Zero-point isotope shift between ²⁸Si²⁰⁹Bi and ²⁹Si²⁰⁹Bi

The ²Π state of ²⁸Si²⁰⁹Bi, not rotating and with electron spin ignored, is modelled in cm⁻¹ on the whole line by

H = −1.33911 d²/dx² + V, V = 24780y² + 1900y³ − 500y⁴ − 2000y⁵, y = 1 − e⁻ˣ < 1.

Here x = 1.4(r − 2.493) for a bond length r in Å, and the reduced mass 24.6738 u gives the kinetic coefficient K = 1.33911. V was fitted to CCSD(T)/def2-TZVPP energies from 2.24 to 2.81 Å (rms error 1 cm⁻¹ about its unrounded minimum) and made to keep a single well outside that range; the rounded numbers define H.

For ²⁹Si²⁰⁹Bi (reduced mass 25.448 u) V is the same and K = 1.29837. With E(K) the lowest eigenvalue, bound Δ = E(1.33911) − E(1.29837), and the rms spread of r in ²⁸Si²⁰⁹Bi. All claims are about this model, not about experiment.

Bounds, including derived ones and any figure marked "at least", are rounded outwards (lower ones down, upper ones up). Percentages of Δ come from the printed bounds, and ⟨V⟩ is the printed upper bound less the kinetic energy.

Sturm's theorem gives V ≥ 23907(y + 0.00033)² − 0.08, a Morse curve, so at each K used below

E(K) ≥ 1.00033√(23907K) − K/4 − 0.08.

This is 178.56 for ²⁸Si²⁰⁹Bi and 175.83 for ²⁹Si²⁰⁹Bi. The state exp(−px − be⁻ˣ) has kinetic energy Kp/2. For ²⁸Si²⁰⁹Bi, p = 135.56 and b = 136 give 90.76488 and ⟨V⟩ ≈ 91.06446, so E ≤ 181.82934, with energy variance 1.030. For ²⁹Si²⁰⁹Bi, p = 137.56 and b = 138 give 89.30189 and ⟨V⟩ ≈ 89.74523, so E ≤ 179.04712, with energy variance 0.9867. From V ≥ 23900(y + 0.0009)² − 1, the next levels are at least 533.1 and 525. Temple's inequality subtracts 1.030/351.27 and 0.9867/345.95, leaving the lower bounds 181.82640 and 179.04426.

Subtracting gives −0.5 ≤ Δ ≤ 6.0 with the Morse bound, which does not even fix the sign. But H is linear in K, so E(K) is concave, and the slope Δ/0.04074 lies between those of chords reaching a distance h further out on either side, to fictitious masses. Errors in E are then multiplied by 0.04074/h, while curvature costs more as h grows. With h = 0.6, the Morse formula gives E(1.93911) ≥ 214.81 and E(0.69837) ≥ 129, so

(214.81 − 181.82934)/0.6 ≤ Δ/0.04074 ≤ (179.04712 − 129)/0.6, or 2.2 ≤ Δ ≤ 3.4.

The table repeats this with three grades of bound on E, each also calculated at the fictitious masses. The last multiplies the trial state by a sextic in y (4 ms per mass), which gives [181.8283977, 181.8283978] and [179.0461649, 179.0461650] for the two real ones.

Δ from | Morse | Temple | Temple, 7 functions
subtraction | [−0.5, 6.0] | [2.7792, 2.7851] | [2.7822327, 2.7822329]
h = 0.6 | [2.2, 3.4] | [2.50, 3.24] | [2.50, 3.24]
h = 0.2 | [1.9, 3.6] | [2.66, 2.93] | [2.66, 2.93]
h = 0.05 | [0.0, 5.4] | [2.73, 2.84] | [2.735, 2.832]
h = 0.01 | [−11, 16] | [2.743, 2.821] | [2.755, 2.810]
h = 0.003 | [−42, 47] | [2.71, 2.85] | [2.759, 2.806]

With the Morse bound, chords at h = 0.6 narrow the width from 234% of Δ to 43%. With Temple's, subtraction (0.21% of Δ) beats the best chords (2.8%, at h = 0.01). With 7 functions, subtraction (7.2×10⁻⁶% of Δ) beats the best chords (1.7%, at h = 0.003). The table's best ends give 2.7822327 ≤ Δ ≤ 2.7822329 cm⁻¹. The harmonic rule √24780·(√1.33911 − √1.29837) = 2.7923834 is too high by at least 0.010; less the Morse term 0.04074/4 it is 2.7821984, too low by at least 3.4×10⁻⁵.

The slope dE/dK is ⟨−d²/dx²⟩. Chords to K = 1.33911 ± 0.001, with 11 functions, put it between 67.754 and 67.78, so Heisenberg's inequality gives Var x ≥ 1/(4·67.78). In the other direction, the sum rule Σₙ(Eₙ − E₀)|x₀ₙ|² = 1.33911 gives Var x ≤ 1.33911/(E₁ − E₀). From V ≥ 24000(y + 0.002)² − 3, E₂ ≥ 886, and Lehmann's method with 10 functions proves E₁ − E₀ ≥ 361.84. Dividing by the scale 1.4 Å⁻¹, the rms spread of r in ²⁸Si²⁰⁹Bi lies in [4.3380, 4.3454] pm. A grid solution has 4.3419 pm, with 0.32% of the sum rule beyond n = 1 (both uncertified). The harmonic value 4.33048 pm is too low by at least 0.0075 pm.

Gaps and ratios use the printed bounds unless stated. Intermediate decimals and uncertified values are each rounded from full precision.